Ising model on the square lattice, with J₁, J₂, J₃, J₄ and J₅

The infinite square lattice consists of the integer points (x, y), with metric R² = x² + y². Each site has a spin σ = ±1, and H = Σ J σᵢσⱼ, counting each pair once, with couplings labelled by symmetry class.

class | R² | example | pairs per site
1 | 1 | (0,0) to (1,0) | 2
2 | 2 | (0,0) to (1,1) | 2
3 | 4 | (0,0) to (2,0) | 2
4 | 5 | (0,0) to (2,1) | 4
5 | 8 | (0,0) to (2,2) | 2

Bound the ground-state energy per site, E₀, for (J₁, J₂, J₃, J₄, J₅) = (3, 2, 2, 1, −1), (20, 17, 19, 17, 7), (3, 1, 1, −1, −1) and (5, 4, 3, 2, 2).

With spatial averages C = ⟨σᵢσⱼ⟩, the energy per site is E = 2J₁C₁ + 2J₂C₂ + 2J₃C₃ + 4J₄C₄ + 2J₅C₅. An inequality that holds in every state of a small cluster can be averaged over all the cluster's symmetry images. That makes it a linear constraint on these moments in any configuration, periodic or not. Below, a, b, c, … are the values on a cluster's sites, in order, and brackets give the classes of their pairs. Each step adds a constraint that the last optimum violates, and minimizes E again. The steps were picked from a wider search, with the final certificate known.

For (3, 2, 2, 1, −1), E = 6C₁ + 4C₂ + 4C₃ + 4C₄ − 2C₅. Term by term, E ≥ −20 at the moments (C₁, C₂, C₃, C₄, C₅) = (−1, −1, −1, −1, 1).
On the straight row a (0,0), b (1,0), c (2,0) [ab, bc in class 1; ac in 3], ⟨(a+b+c)²⟩ = 3 + 4C₁ + 2C₃ ≥ 1, as the sum is odd, so L₁ = 1 + 2C₁ + C₃ ≥ 0. It was −2 at the last optimum; now linear programming gives E ≥ −14 at (0, −1, −1, −1, 1).
On the right triangle a (0,0), b (2,0), c (1,1) [ac, bc in 2; ab in 3], (a+b+c)² ≥ 1 gives L₂ = 1 + 2C₂ + C₃ ≥ 0. It was −2; now E ≥ −12 at (−1, −1, 1, −1, 1).
On (0,0), (1,0), (0,1) [ab, ac in 1; bc in 2], (a+b+c)² ≥ 1 gives L₃ = 1 + 2C₁ + C₂ ≥ 0. It was −2; now E ≥ −32/3 at (−1/3, −1/3, −1/3, −1, 1).
On (0,0), (2,0), (1,2) [ab in 3; ac, bc in 4], (a+b+c)² ≥ 1 gives L₄ = 1 + C₃ + 2C₄ ≥ 0. It was −4/3; now E ≥ −8 at (−1/3, −1/3, −1/3, −1/3, 1).
On a (0,0), b (2,0), c (0,1), d (2,1), e (1,2) [ac, bd in 1; ce, de in 2; ab, cd in 3; ad, ae, bc, be in 4], ⟨(a+b+c+d+e)²⟩ = 5 + 4C₁ + 4C₂ + 4C₃ + 8C₄ ≥ 1, so L₅ = 1 + C₁ + C₂ + C₃ + 2C₄ ≥ 0. It was −2/3; now E ≥ −20/3 at (−1/3, −1/3, −1/3, 0, 1).
On (0,0), (1,0), (2,2) [ab in 1; bc in 4; ac in 5], (a+b−c)² ≥ 1 gives L₆ = 1 + C₁ − C₄ − C₅ ≥ 0. It was −1/3; now E ≥ −6 at (−1/3, −1/3, −1/3, 0, 2/3).
The certificate is E + 6 = (1/2)L₁ + (1/2)L₂ + 3L₅ + 2L₆, in which no term is negative. From above, a search of periodic cells suggests σ = −1 only where x − y ≡ 0, 1 mod 4 (4-site cell). Per cell 4 of 8, 4 of 8, 8 of 8, 8 of 16 and 0 of 8 pairs are antiparallel, and the moments are (0, 0, −1, 0, 1), so E₀ = −6.
Relative to the ordering energy (a uniformly random configuration’s energy minus this one’s), 6, the gap went 233%, 133%, 100%, 78%, 33%, 11%, 0, and dropping one constraint reopens it to 8.3% (L₁), 17% (L₂), 33% (L₅) or 11% (L₆). The simpler choice of σ = −1 only where x + y ≡ 0 mod 2 (2-site √2×√2 cell) has moments (−1, 1, 1, −1, 1), so the certificate's nonzero term is L₂ = 4, and it lies (1/2)·4 = 2 above the lower bound.

For (20, 17, 19, 17, 7), E = 40C₁ + 34C₂ + 38C₃ + 68C₄ + 14C₅. With L₁ to L₆, E ≥ −52 at (0, 0, −1, 0, −1).
On (0,0), (2,0), (0,2) [ab, ac in 3; bc in 5], (a+b+c)² ≥ 1 gives L₇ = 1 + 2C₃ + C₅ ≥ 0. It was −2; now E ≥ −51 at (−1/2, 0, 0, −1/4, −1).
On the sites of L₆, (a+b+c)² ≥ 1 gives L₈ = 1 + C₁ + C₄ + C₅ ≥ 0. It was −3/4; now E ≥ −774/17 at (−5/17, −7/17, −3/17, −1/17, −11/17).
On a (0,0), b (2,0), c (0,1), d (1,2), e (2,2) [ac, de in 1; cd in 2; ab, be in 3; ad, bc, bd, ce in 4; ae in 5], ⟨(a+b+c+d+e)²⟩ = 5 + 4C₁ + 2C₂ + 4C₃ + 8C₄ + 2C₅ ≥ 1, so L₉ = 2 + 2C₁ + C₂ + 2C₃ + 4C₄ + C₅ ≥ 0. It was −4/17; now E ≥ −214/5 at (−1/5, −3/5, 1/5, −1/5, −3/5).
On the centred square a (0,0), b (2,0), c (1,1), d (0,2), e (2,2) [ac, bc, cd, ce in 2; ab, ad, be, de in 3; ae, bd in 5], ⟨(a+b+c+d+e)²⟩ = 5 + 8C₂ + 8C₃ + 4C₅ ≥ 1, so L₁₀ = 1 + 2C₂ + 2C₃ + C₅ ≥ 0. It was −2/5; now E ≥ −83/2 at (−1/4, −1/2, 1/4, −1/4, −1/2).
On a (0,0), b (1,0), c (2,0), d (0,1), e (2,1), f (0,2), g (1,2) [ab, ad, bc, ce, df, fg in 1; bd, be, dg, eg in 2; ac, af, bg, de in 3; ae, ag, bf, cd, cg, ef in 4; cf in 5], ⟨(a+b+c+d+e+f+g)²⟩ = 7 + 12C₁ + 8C₂ + 8C₃ + 12C₄ + 2C₅ ≥ 1, so L₁₁ = 3 + 6C₁ + 4C₂ + 4C₃ + 6C₄ + C₅ ≥ 0. It was −3/2; now E ≥ −40 at (2/7, −5/7, 4/7, −4/7, −5/7).
On (0,0), (2,1), (1,2) [bc in 2; ab, ac in 4], (a+b+c)² ≥ 1 gives L₁₂ = 1 + C₂ + 2C₄ ≥ 0. It was −6/7; now E ≥ −182/5 at (1/5, −1/5, −1/5, −2/5, −1/5).
The certificate is E + 182/5 = (8/5)L₄ + (37/5)L₉ + (12/5)L₁₀ + (21/5)L₁₁ + 5L₁₂. Take σ = −1 only where 3x − y ≡ 0, 1, 2, 3, 4 mod 10 (10-site √10×√10 cell). Per cell 8 of 20, 12 of 20, 12 of 20, 28 of 40 and 12 of 20 pairs are antiparallel, which matches the optimum, so E₀ = −182/5.
Relative to the ordering energy, 182/5, the gap went 43%, 40%, 25%, 18%, 14%, 9.9%, 0, and dropping one constraint reopens it to 8.7% (L₉), 4.4% (L₁₀), 14% (L₁₁) or 9.9% (L₁₂). Dropping just L₄ costs nothing. For general couplings the multipliers are (8J₃ + 2J₄ − 3J₁ − 2J₂ − 12J₅)/5 on L₄, (J₁ − 6J₂ − 6J₃ + 6J₄ + 24J₅)/10 on L₉, (2J₂ + 2J₃ + 2J₅ − 2J₁ − 2J₄)/5 on L₁₀, (3J₁ + 2J₂ + 2J₃ − 2J₄ − 8J₅)/10 on L₁₁ and (2J₂ + 2J₄ − J₁ − 2J₃)/2 on L₁₂. Varying J₅ alone, the proof holds for 47/12 ≤ J₅ ≤ 23/3.

For (3, 1, 1, −1, −1), E = 6C₁ + 2C₂ + 2C₃ − 4C₄ − 2C₅. With L₁ to L₁₂, E ≥ −44/7 at (−3/7, −1/7, −1/7, 1, −3/7).
On the sites of L₄, (a+b−c)² ≥ 1 gives L₁₃ = 1 + C₃ − 2C₄ ≥ 0. It was −8/7; now E ≥ −16/3 at (−1/3, −1/3, −1/3, 1/3, 1/3).
On a (0,0), b (1,0), c (0,1), d (1,1), e (2,2) [ab, ac, bd, cd in 1; ad, bc, de in 2; be, ce in 4; ae in 5], ⟨(a+b+c+d−e)²⟩ = 5 + 8C₁ + 2C₂ − 4C₄ − 2C₅ ≥ 1, so L₁₄ = 2 + 4C₁ + C₂ − 2C₄ − C₅ ≥ 0. It was −2/3; now E ≥ −24/5 at (−1/5, −1/5, −3/5, 1/5, 3/5).
On the centred square a (0,−1), b (−1,0), c (0,0), d (1,0), e (0,1) [ac, bc, cd, ce in 1; ab, ad, be, de in 2; ae, bd in 3], ⟨(a+b+c+d+e)²⟩ = 5 + 8C₁ + 8C₂ + 4C₃ ≥ 1, so L₁₅ = 1 + 2C₁ + 2C₂ + C₃ ≥ 0. It was −2/5; now E ≥ −9/2 at (−1/4, 0, −1/2, 1/4, 1/2).
On a (−1,0), b (0,0), c (1,0), d (2,0), e (−1,1), f (0,1), g (1,1), k (2,1), l (0,2), m (1,2), o (2,2), add these lines, whose means follow the arrows:
  ab + ae + bf + cd + cg + dk + ef + fg + fl + gk + gm + ko + lm → 13C₁
  be + ck + el + km → 4C₂
  bd + cm + do → 3C₃
  −(al + bk + ce + cl + df + fo + kl) − 2(bm + dm + em) → −13C₄
  −bo − 2(am + dl) → −5C₅
  ad − ek → 0, in a further class 6, with R² = 9
Over 2¹¹ states the least sum is −10, so L₁₆ = 10 + 13C₁ + 4C₂ + 3C₃ − 13C₄ − 5C₅ ≥ 0. It was −1/2; now E ≥ −22/5 at (−1/5, 0, −3/5, 1/5, 3/5).
The certificate is E + 22/5 = (3/5)L₁ + L₆ + (1/5)L₁₃ + (3/5)L₁₅ + (1/5)L₁₆. Take σ = −1 only where 9x − y ≡ 0, 1, 3, 4, 7, 8, 10, 11, 14, 17 mod 20 (20-site cell). Per cell 24 of 40, 20 of 40, 32 of 40, 32 of 80 and 8 of 40 pairs are antiparallel, which matches the optimum, so E₀ = −22/5.
Relative to the ordering energy, 22/5, the gap went 43%, 21%, 9.1%, 2.3%, 0, and dropping one constraint reopens it to 6.1% (L₁), 4.5% (L₆), 1.4% (L₁₃), 4.4% (L₁₅) or 2.3% (L₁₆). For general couplings the multipliers are (3J₁ − 5J₂ + 4J₃ + 4J₄ + J₅)/5 on L₁, 2J₃ + 2J₄ − J₁ − 4J₅ on L₆, (8J₃ − 4J₁ − 2J₄ − 3J₅)/5 on L₁₃, (5J₂ + 4J₃ + 4J₄ − 2J₁ − 4J₅)/5 on L₁₅ and (J₁ − 2J₃ − 2J₄ + 2J₅)/5 on L₁₆. Varying J₃ alone, the proof holds for 7/8 ≤ J₃ ≤ 3/2. Above 3/2 the structure is beaten by σ = −1 only where x − y ≡ 0, 1 mod 4 (4-site cell), with moments (0, 0, −1, 0, 1).

For (5, 4, 3, 2, 2), E = 10C₁ + 8C₂ + 6C₃ + 8C₄ + 4C₅. With L₁ to L₁₆, E ≥ −15/2 at (−3/28, −9/14, 1/2, −5/28, −5/7).
On a (0,0), b (1,0), c (2,0), d (0,1), e (1,1), f (2,1), g (0,2), k (1,2), l (2,2) [ab, ad, bc, be, cf, de, dg, ef, ek, fl, gk, kl in 1; ae, bd, bf, ce, dk, eg, el, fk in 2; ac, ag, bk, cl, df, gl in 3; af, ak, bg, bl, cd, ck, dl, fg in 4; al, cg in 5], ⟨(a+b+c+d+e+f+g+k+l)²⟩ = 9 + 24C₁ + 16C₂ + 12C₃ + 16C₄ + 4C₅ ≥ 1, so L₁₇ = 2 + 6C₁ + 4C₂ + 3C₃ + 4C₄ + C₅ ≥ 0. It was −8/7; now E ≥ −6 at (0, −1, 1, 0, −1).
On (0,0), (1,1), (2,2) [ab, bc in 2; ac in 5], (a+b+c)² ≥ 1 gives L₁₈ = 1 + 2C₂ + C₅ ≥ 0. It was −2; now E ≥ −97/17 at (3/34, −2/17, 0, −11/34, −13/17).
On a (0,0), b (1,0), c (2,0), d (0,1), e (1,1), f (2,1), g (0,2), k (1,2), l (2,2), add:
  2(ab + ad + bc + cf + dg + fl + gk + kl) + be + de + ef + ek → 20C₁
  2(ae + ce + eg + el) + bd + bf + dk + fk → 12C₂
  3(ac + ag + cl + gl) + bk + df → 14C₃
  2(af + ak + bg + bl + cd + ck + dl + fg) → 16C₄
  4(al + cg) → 8C₅
Over 2⁹ states the least sum is −10, so L₁₉ = 5 + 10C₁ + 6C₂ + 7C₃ + 8C₄ + 4C₅ ≥ 0. It was −8/17; now E ≥ −11/2 at (1/12, −1/6, 1/6, −5/12, −2/3).
On a (0,−1), b (1,−1), c (−1,0), d (0,0), e (1,0), f (2,0), g (−1,1), k (0,1), l (1,1), m (2,1), o (0,2), p (1,2), r (2,2), add:
  3(fm + mr + op + pr) + 2(de + dk + ef + ko + lm + lp) + ab + be + cg + el + gk + kl → 30C₁
  2(dl + em + fl + kp + lo + lr + mp) + ac + ae + ck + ek → 18C₂
  4(df + do + fr + or) + ep + km → 18C₃
  3(dm + dp + fp + mo) + 2(eo + er + fk + kr) + ag + al + bc + bk + cl + eg → 26C₄
  4(dr + fo) + 2bg + am + cp → 12C₅
Over 2¹³ states the least sum is −16, so L₂₀ = 8 + 15C₁ + 9C₂ + 9C₃ + 13C₄ + 6C₅ ≥ 0. It was −1/6; now E ≥ −82/15 at (2/15, −1/5, 1/15, −2/5, −3/5).
The certificate is E + 82/15 = (2/15)L₉ + (13/20)L₁₇ + (53/60)L₁₈ + (17/60)L₁₉ + (1/5)L₂₀. Take σ = −1 only where 10x + 3y ≡ 0, 1, 2, 3, 4, 5, 6, 11, 12, 13, 14, 22, 23, 24, 25 mod 30 (30-site cell). Per cell 26 of 60, 36 of 60, 28 of 60, 84 of 120 and 48 of 60 pairs are antiparallel, which matches the optimum, so E₀ = −82/15.
Relative to the ordering energy, 82/15, the gap went 37%, 9.8%, 4.4%, 0.61%, 0, and dropping one constraint reopens it to 9.8% (L₁₇), 9.8% (L₁₈), 0.42% (L₁₉) or 0.61% (L₂₀). Dropping just L₉ costs nothing. As C₂ = −1/5 + (1/5)L₉ + (7/20)L₁₇ + (9/20)L₁₈ + (1/20)L₁₉ − (1/5)L₂₀, any configuration within ε of E₀ has −1/5 − ε ≤ C₂ ≤ −1/5 + (3/2)ε.

The searches whose results were kept took 0.9 s.